²³Na in the p1/2–s1/2–d5/2 shell model with pairing and quadrupole forces

²³Na is modelled as five protons and six neutrons outside an inert ¹²C core, in the finite basis of the orbits 0p1/2, 1s1/2 and 0d5/2 at ε = 0, 3.1 and 3.9 MeV. They interact only through isovector pairing of time-reversed states, with G = 1 MeV (so that a J = 0 pair in one orbit gains (j + ½)G), and the force −0.4 MeV·(r₁r₂/b²)² P₂(cos θ₁₂) between distinct nucleons, for oscillator orbitals of length b. Bound the ground-state energy E, the lowest of 6,338 levels.

Bounds are rounded outwards (lower ones down, upper ones up). Gaps come from the printed numbers, and each set of other percentages is rounded to sum to 100%, counting any unlisted rest.

Diagonal elements of the interaction V, in MeV:
p1/2–p1/2, J = 0, 1: −1.00, 0
p1/2–s1/2, J = 0, 1: 0, 0 (T = 0) and 0, 0 (T = 1)
p1/2–d5/2, J = 2, 3: 0, 0 (T = 0) and 0, 0 (T = 1)
s1/2–s1/2, J = 0, 1: −1.00, 0
s1/2–d5/2, J = 2, 3: 0.16, −0.80 (T = 0) and −0.16, 0.80 (T = 1)
d5/2–d5/2, J = 0…5: −4.12, −0.74, −0.11, 0.46, 0.56, −0.40
Between J = 0 pairs in p1/2, s1/2, d5/2, V ≈ [−1.00, −1.00, −1.73; −1.00, −1.00, −3.12; −1.73, −3.12, −4.12].

Average over all determinants of protons (p1/2)² (s1/2)² (d5/2)¹, neutrons (p1/2)² (s1/2)² (d5/2)². Pair counts times means of the unrounded V, isospin 0 then 1, are 3·0 + 3·(−1.000) for p1/2–p1/2, 3·0 + 3·(−1.000) for s1/2–s1/2, 3·(−0.400) + 9·0.400 for s1/2–d5/2 and (7/6)·(−0.160) + (11/6)·0.024 for d5/2–d5/2, with a mean of 0 for the other 28 pairs. With Σε = 24.1, this centroid gives E ≤ 20.36.

H is the sum over 55 pairs of V + (ε₁ + ε₂)/10, whose lowest eigenvalues, with their (J, T), are at least −6.096 (0⁺, 1), −0.783 (3⁺, 0), −0.658 (1⁺, 0) and −0.220 (0⁺, 1). So E ≥ 55·(−6.096) ≥ −335.28. By Sasaki's bound one pair state holds at most (11 − 1)/2 = 5 pairs, so filling the multiplets gives E ≥ 15·(−6.096) + 35·(−0.783) + 5·(−0.658) ≥ −122.14.

Minimizing ⟨H⟩ over two-body density matrices that obey necessary conditions gives a lower bound. Coupled to good angular momentum, the matrix has 30 entries, with ⟨T²⟩ ≥ 3/4. D, Q and G require ⟨O†O⟩ ≥ 0 for O = aa, a†a† and a†a, and T1 and T2 require ⟨O†O + OO†⟩ ≥ 0 for a†a†a† and a†a†a, in blocks labelled by the rank, parity and isospin of O. Where a row's optimum clearly violates a block not yet imposed, one is named.
conditions | blocks, largest size | E ≥ | gap | violated eigenvalue | time
D | 16, 3 | −335.23 | 2564% | G(1⁺, 0): −6.0 | 20 ms
DQ | 32, 3 | −214.44 | 1659% | G(1⁺, 0): −3.5 | 30 ms
DG | 36, 3 | −3.34 | 78% | Q(1⁺, 0): −0.050 | 30 ms
DQG | 52, 3 | −3.27 | 77% | T2(3/2⁺, 3/2): −0.21 | 40 ms
+T1 | 75, 8 | −0.34 | 55% | T2(3/2⁺, 1/2): −0.096 | 80 ms
+T2 | 102, 24 | 2.47 | 34% | – | 0.2 s
From above, Hartree–Fock (0.1 s) gives 13.51 and diagonalization in the better parity sector (3,188 states, 0.2 s) gives 7.01. So 2.47 ≤ E ≤ 7.01 MeV, with the lower bound from the +T2 row, whose own certificate isn't printed. Gaps to that upper bound are shares of 13.35 MeV, the trial state's gain below the centroid.

In the trial state, the DQG certificate's squares make up its gap of 10.28 MeV (G 87%, D 13%, Q under 1%). Of its 20 G blocks, these matter most. Listed, from unrounded values, are the lowest eigenvalue at the DQ optimum, the MeV lost if the block is dropped, its squares' value in the trial state, and the main transitions in its leading square.
block | eigenvalue | loss | value | transitions
(3⁺, 0) | −3.50 | 9.2 | 1.66 | 37% d5/2→s1/2, 33% s1/2→d5/2, 30% d5/2→d5/2
(1⁺, 0) | −3.50 | 8.1 | 1.19 | 98% d5/2→d5/2
(1⁺, 1) | −0.83 | 1.9 | 1.81 | 78% d5/2→d5/2, 22% s1/2→s1/2
(3⁺, 1) | −0.83 | 1.7 | 3.06 | 41% d5/2→s1/2, 34% s1/2→d5/2, 25% d5/2→d5/2
(2⁺, 0) | −3.50 | 1.3 | 0.35 | 52% d5/2→s1/2, 48% s1/2→d5/2
(3⁻, 0) | −2.46 | 0.98 | 0.23 | 90% d5/2→p1/2, 10% p1/2→d5/2
(2⁻, 0) | −2.46 | 0.87 | 0.16 | 90% d5/2→p1/2, 10% p1/2→d5/2
(1⁻, 0) | −2.46 | 0.50 | 0.02 | 93% s1/2→p1/2, 7% p1/2→s1/2

The orbits' occupations (uncertified), and the number of pairs in the fullest J = 0 isotriplet, with I the total spin:
optimum | p1/2 | s1/2 | d5/2 | pairs | ⟨I²⟩
DQ | 3.00 | 2.00 | 6.00 | 36.17 | −383.3
DQG | 3.60 | 1.98 | 5.43 | 3.69 | 0.0
+T1 | 3.66 | 2.06 | 5.28 | 3.64 | 0.0
+T2 | 3.80 | 2.46 | 4.74 | 3.40 | 0.2
Hartree–Fock | 4.00 | 1.56 | 5.44 | 3.00 | 18.4
diagonalization | 3.87 | 2.08 | 5.05 | 3.13 | 8.8
The +T2 optimum is still no state, as an odd number of nucleons has ⟨I²⟩ ≥ 3/4.

With ⟨H⟩ ≤ 7.02 (just above the upper bound) added, the last rung proves that the lowest state has, on average, 2.51 to 4.00 nucleons in p1/2, 0.29 to 3.80 in s1/2 and 3.29 to 7.22 in d5/2. So s1/2 holds at least 0.20 fewer than the 4 of simple filling.